4 fermions (3 up, 1 down) with Coulomb and linear forces in 2D

In the 2D continuum (ħ = 1), 4 fermions (3 up, 1 down) have H = Σ pᵢ²/2 + Σ (−1/rᵢⱼ + rᵢⱼ), with 6 pairs. Bound the lowest energy E at zero total momentum.

Final and intermediate bounds are rounded outwards (lower ones down, upper ones up), with their coefficients rounded in the safe direction. Gaps come from the printed numbers.

1. Hall and Post's identity. At zero total momentum Σ pᵢ² = Σ (pᵢ − pⱼ)²/4, so H is 1/2 of a sum over pairs of h = −∇² − 2/r + 2r. Total spin at least 1 makes at least 3·4·2/8 + 1 = 4 of the 6 pairs triplets on average, and those are odd in r. Odd levels lie higher, so that least number is the worst case.

2. A Coulomb envelope. Positive powers of r are convex in 1/r, so they lie above their tangents, and −∇² − g/r ≥ −g²/(2ℓ + 1)² at angular momentum ℓ.
Touching at r = 0.2, h ≥ −∇² + 0.8 − 2.08/r ≥ 0.8 − 2.08²/1 ≥ −3.527 for even pairs.
Touching at r = 1, h ≥ −∇² + 4 − 4/r ≥ 4 − 4²/9 ≥ 2.222 for odd pairs.
So E ≥ (−3.527) + 2·2.222 ≥ 0.91.

3. Local energies. If φu > 0 and Q = r(h − ε)(φu)/φ ≥ 0, then h ≥ ε at that angular momentum, by Barta's inequality. The polynomial u is the series solution of Q = 0, cut off and rounded down.
Even pairs are lowest at ℓ = 0.
ε = −3.19, φ = exp(−2.7r): Q = −ru″ − (1 − 5.4r)u′ + (0.7 − 4.1r + 2r²)u.
Then u = 1 + 0.7r gives Q ≥ 0.17r − 0.87r² + 1.4r³ ≥ 0, as 0.87² ≤ 4·0.17·1.4.
ε = −3.097, φ = exp(−3.2r): Q = −ru″ − (1 − 6.4r)u′ + (1.2 − 7.143r + 2r²)u.
Then u = 1 + 1.2r + 0.494r² gives Q ≥ 0.001r + 0.3444r² − 1.129r³ + 0.988r⁴ ≥ 0, as 1.129² ≤ 4·0.3444·0.988.
Odd pairs are lowest at ℓ = 1.
ε = 2.4, φ = r·exp(−2r): Q = −ru″ − (3 − 4r)u′ + (4 − 6.4r + 2r²)u.
Then u = 1 + 1.3r gives Q ≥ 0.1 + 4r − 6.32r² + 2.6r³ ≥ 0, as 6.32² ≤ 4·4·2.6.
ε = 2.64, φ = r·exp(−2.3r): Q = −ru″ − (3 − 4.6r)u′ + (4.9 − 7.93r + 2r²)u.
Then u = 1 + 1.63r + 0.944r² gives Q ≥ 0.01 + 0.003r + 2.384r² − 4.226r³ + 1.888r⁴ ≥ 0, as 4.226² ≤ 4·2.384·1.888.
ε = 2.71, φ = r·exp(−2.7r): Q = −ru″ − (3 − 5.4r)u′ + (6.1 − 10r + 2r²)u.
Then u = 1 + 2.03r + 1.66r² + 0.650r³ gives Q ≥ 0.01 + 0.065r + 0.004r² + 1.955r³ − 3.18r⁴ + 1.3r⁵ ≥ 0, as 3.18² ≤ 4·1.955·1.3.
The first polynomials give E ≥ (−3.19) + 2·2.4 = 1.61, and the last E ≥ (−3.097) + 2·2.71 ≥ 2.32.

4. A trial state. Fill the unit oscillator's orbitals, labelled by right and left circular quanta: (0,0) (1,0) (0,1) for spin up; (0,0) for spin down. The pair distribution follows from the form factors ⟨a|e^(ik·r)|b⟩, quoted without e^(−x/2), where x = k²/2. Each mode contributes the Laguerre polynomial Lₙ(y) on the diagonal, and the squared modulus (m!/n!)y^(n−m)[Lₘ^(n−m)(y)]² between m < n quanta, with y = x/2. The squared form factors between different orbitals are x/2 for (0,0)(1,0), (0,0)(0,1); x²/4 for (1,0)(0,1).
The diagonal form factors sum to 4 − x, whose square is 16 − 8x + x².
Exchange removes the sum of all squared moduli, 3 + x² (spin up) and 1 (spin down).
Halving the rest, Σ⟨e^(ik·rᵢⱼ)⟩ = (6 − 4x)e^(−x). By Fourier transformation, xʲe^(−x) adds to ⟨rˢ⟩ the Gaussian's value times (−s/2)(1 − s/2)…(j − 1 − s/2).
In Σ⟨1/rᵢⱼ⟩ the powers of x count as 1, 1/2 times √(π/2), which gives (6 − 2)·√(π/2) ≥ 5.0132.
In Σ⟨rᵢⱼ⟩ the powers of x count as 1, −1/2 times √(π/2), which gives (6 + 2)·√(π/2) ≤ 10.027.
No particle can lose a quantum, so the centre of mass is in its ground state, and the relative motion has the oscillator energy 2 + 3 = 5, half of it kinetic.

5. The upper bound. Stretching that state by t gives ⟨H⟩ ≤ 5/(2t²) − 5.0132/t + 10.027t. At t = 0.6, E ≤ 4.61.

Result: 2.32 ≤ E ≤ 4.61. Relative to the trial state's kinetic energy, (5/2)/0.6² ≈ 6.94, the gaps are 53.3% (Coulomb envelope), 43.2% (first polynomial) and 33.0% (last polynomial). The pair's numerical solution, which guided each ε, would give 2.53 (uncertified).

Second case. 4 fermions (3 up, 1 down) have H = Σ pᵢ²/2 + Σ (−1/rᵢⱼ + 2rᵢⱼ), with 6 pairs.

1. Hall and Post's identity. At zero total momentum Σ pᵢ² = Σ (pᵢ − pⱼ)²/4, so H is 1/2 of a sum over pairs of h = −∇² − 2/r + 4r. Total spin at least 1 makes at least 3·4·2/8 + 1 = 4 of the 6 pairs triplets on average, and those are odd in r.

2. A Coulomb envelope.
Touching at r = 0.2, h ≥ −∇² + 1.6 − 2.16/r ≥ 1.6 − 2.16²/1 ≥ −3.066 for even pairs.
Touching at r = 0.9, h ≥ −∇² + 7.2 − 5.24/r ≥ 7.2 − 5.24²/9 ≥ 4.149 for odd pairs.
So E ≥ (−3.066) + 2·4.149 ≥ 5.23.

3. Local energies.
Even pairs are lowest at ℓ = 0.
ε = −2.43, φ = exp(−3r): Q = −ru″ − (1 − 6r)u′ + (1 − 6.57r + 4r²)u.
Then u = 1 + r gives Q ≥ 0.43r − 2.57r² + 4r³ ≥ 0, as 2.57² ≤ 4·0.43·4.
ε = −2.29, φ = exp(−3.6r): Q = −ru″ − (1 − 7.2r)u′ + (1.6 − 10.67r + 4r²)u.
Then u = 1 + 1.6r + 0.85r² gives Q ≥ 0.01r + 0.528r² − 2.67r³ + 3.4r⁴ ≥ 0, as 2.67² ≤ 4·0.528·3.4.
ε = −2.246, φ = exp(−4.1r): Q = −ru″ − (1 − 8.2r)u′ + (2.1 − 14.564r + 4r²)u.
Then u = 1 + 2.1r + 1.766r² + 0.6762r³ gives Q ≥ 0.002r + 0.0008r² + 0.73451r³ − 2.7842r⁴ + 2.7048r⁵ ≥ 0, as 2.7842² ≤ 4·0.73451·2.7048.
Odd pairs are lowest at ℓ = 1.
ε = 4.4, φ = r·exp(−2.2r): Q = −ru″ − (3 − 4.4r)u′ + (4.6 − 9.24r + 4r²)u.
Then u = 1 + 1.5r gives Q ≥ 0.1 + 4.26r − 9.86r² + 6r³ ≥ 0, as 9.86² ≤ 4·4.26·6.
ε = 4.81, φ = r·exp(−2.9r): Q = −ru″ − (3 − 5.8r)u′ + (6.7 − 13.22r + 4r²)u.
Then u = 1 + 2.23r + 1.83r² gives Q ≥ 0.01 + 0.015r + 8.008r² − 15.28r³ + 7.32r⁴ ≥ 0, as 15.28² ≤ 4·8.008·7.32.
ε = 4.92, φ = r·exp(−3.3r): Q = −ru″ − (3 − 6.6r)u′ + (7.9 − 15.81r + 4r²)u.
Then u = 1 + 2.633r + 2.796r² + 1.424r³ gives Q ≥ 0.001 + 0.0005r + 0.00787r² + 5.7720r³ − 11.330r⁴ + 5.696r⁵ ≥ 0, as 11.330² ≤ 4·5.7720·5.696.
The first polynomials give E ≥ (−2.43) + 2·4.4 = 6.37, and the last E ≥ (−2.246) + 2·4.92 ≥ 7.59.

4. A trial state. As in the last case.

5. The upper bound. Stretching that state by t gives ⟨H⟩ ≤ 5/(2t²) − 5.0132/t + 20.054t. At t = 0.5, E ≤ 10.01.

Result: 7.59 ≤ E ≤ 10.01. Relative to the trial state's kinetic energy, (5/2)/0.5² = 10.0, the gaps are 47.8% (Coulomb envelope), 36.4% (first polynomial) and 24.2% (last polynomial). The pair's numerical solution would give 7.92 (uncertified).